Exactly solvable pieces for the spin-1 Heisenberg model on a 3/10-depleted square lattice, J = (1/4, 1/2, 1/2, 1)

Spins 1 sit on an infinite square lattice with 3/10 of its sites removed. Its 2D cell has seven sites (A1, A2, B1, B2, C, D1, D2), and B1(1,0) is B1 shifted by (1,0) cells. Each cell's nine bonds form four symmetry classes:
class 1, J₁ = 1/4: A1–B1, A1–B1(1,0), A2–B2, A2–B2(1,0) (making chains)
class 2, J₂ = 1/2: A1–C, A2–C(0,1) (making three-site paths)
class 3, J₃ = 1/2: B1–D1, B2–D2 (making dimers)
class 4, J₄ = 1: D1–D2 (making dimers)
H = Σ J Sᵢ·Sⱼ counts each bond once, with ħ = 1. Bound the ground-state energy per site, e.

Decimal bounds are rounded outwards (lower ones down, upper ones up). Gaps and percentages come from the printed numbers.

Let cₖ be the mean of ⟨S·S⟩ over class k. The classes have 4/7, 2/7, 2/7 and 1/7 bonds per site, so e = (1/7)c₁ + (1/7)c₂ + (1/7)c₃ + (1/7)c₄. An operator inequality on a small piece, averaged over its symmetry copies, constrains c₁, c₂, c₃ and c₄ in any state. Minimizing e under such constraints gives a lower bound. A piece's sites are numbered as listed, and a sum of spins shares its letter with its quantum number.

Single bonds allow −2 ≤ c₁, c₂, c₃, c₄ ≤ 1, so e ≥ −8/7, with the optimum c = (−2, −2, −2, −2).

Stars.
(a) On the two-arm star {C, A1, A2(0,−1)}, K = S₂+S₃ and T = S₁+K give S₁·K = (1/2)T(T+1) − (1/2)K(K+1) − 1, with minimum −3 at (K, T) = (2, 1) (next −2 at (1, 0), then −1 at (1, 1) and (2, 2)). Its two bonds of class 2 give 2c₂ ≥ −3, which the last optimum's −4 violates.
(b) The two-arm star {D1, B1, D2} has the levels of (a). Its bonds 1–2 (class 3) and 1–3 (class 4) give c₃ + c₄ ≥ −3, which the last optimum's −4 violates.
(c) On the three-arm star {A1, B1, C, B1(1,0)}, K = S₂+S₃+S₄ and T = S₁+K give S₁·K = (1/2)T(T+1) − (1/2)K(K+1) − 1, with minimum −4 at (K, T) = (3, 2) (next −3 at (2, 1), then −2 at (1, 0)). Its bonds 1–2, 1–4 (class 1) and 1–3 (class 2) give 2c₁ + c₂ ≥ −4, which the last optimum's −6 violates.
By (a), (b) and (c), e = (1/28)(2c₂) + (1/7)(c₃ + c₄) + (1/14)(2c₁ + c₂) ≥ −3/28 − 3/7 − 2/7 = −23/28, now at c = (−5/4, −3/2, −3/2, −3/2).

Trial states give upper bounds.
Put A2, B1, C and D2 down and A1, B2 and D1 up, reversing with each step along the second axis. Then 4 of 4, 2 of 2, 2 of 2 and 1 of 1 bonds are antiparallel, so c = (−1, −1, −1, −1) and e ≤ −4/7 < −0.5714.
On each antiparallel bond, with i up and j down, now apply exp(−2iθ SˣᵢSʸⱼ), and write s = sin θ, u = cos θ. These gates commute, and a partner of spin S shortens a site's mean spin by u^(2S). Summing 2S over a site's partners gives m = 6 (A1, A2, B1, B2) and 4 (C, D1, D2). With g = uᵐ⁻¹, a gated bond's ⟨S·S⟩ is multiplied by gᵢgⱼ + s(gᵢ + gⱼ):
  c₁ = −u¹⁰ − 2su⁵
  c₂ = −u⁸ − su³ − su⁵
  c₃ = −u⁸ − su³ − su⁵
  c₄ = −u⁶ − 2su³
At s = 0.21, c ≈ (−1.17332, −1.21880, −1.21880, −1.26597) and e ≤ −0.6966.
Or isolate the two-arm stars {A1, B1, B1(1,0)} and {A2(1,0), B2(1,0), B2(2,0)}, the bonds {A2, C(0,1)} and {A1(1,0), C(1,0)} and the bonds {D1, D2} and {D1(1,0), D2(1,0)}, repeated by (2,0) and (0,1). Rotation-averaged ground states make all other bonds vanish. On {A1, B1, B1(1,0)}, K = S₂+S₃ and T = S₁+K give (1/4)S₁·K = (1/8)T(T+1) − (1/8)K(K+1) − 1/4, with minimum −3/4 at (K, T) = (2, 1). So e ≤ (−2 × 3/4 − 2 × 1 − 2 × 2)/14 = −15/28 < −0.5357.

Each row keeps the pieces above it, except in the last column. Gaps run from the exact fractions above to the −0.6966 of the gated state, relative to its magnitude.
pieces added | inequalities kept for these pieces (the strongest for each left side) | e ≥ | gap | e ≥ from these and single bonds
single bonds | 8 | −1.1429 | 64% | −1.1429
stars | 7 | −0.8215 | 18% | −0.8215
Of the inequalities kept in all rows together, four aren't printed above, as no bound in the table needs them.

So −0.8215 ≤ e ≤ −0.6966. The gated state leaves slack 0.5624 in (a), 0.5152 in (b) and 0.4346 in (c). Multiplied by 1/28, 1/7 and 1/14, that is 16%, 59% and 25% of the gap of 0.1249. With e ≤ −0.6966, the inequalities above force c₁ ≤ −0.376; −1.500 ≤ c₂ ≤ 0.124; c₃ ≤ −0.126; c₄ ≤ −0.126.

Varying J₃ alone also uses:
  2c₁ + c₃ ≥ −4, from equal weights on the three-arm star {B1, A1, D1, A1(−1,0)}
The bound is then a broken line:
J₃ | optimal c | e ≥
0 to 1/2 | (−5/4, −3/2, −1, −2) | −19/28 − (2/7)J₃
1/2 to 3/4 | (−5/4, −3/2, −3/2, −3/2) | −17/28 − (3/7)J₃
3/4 to 2 | (−1, −3/2, −2, −1) | −1/2 − (4/7)J₃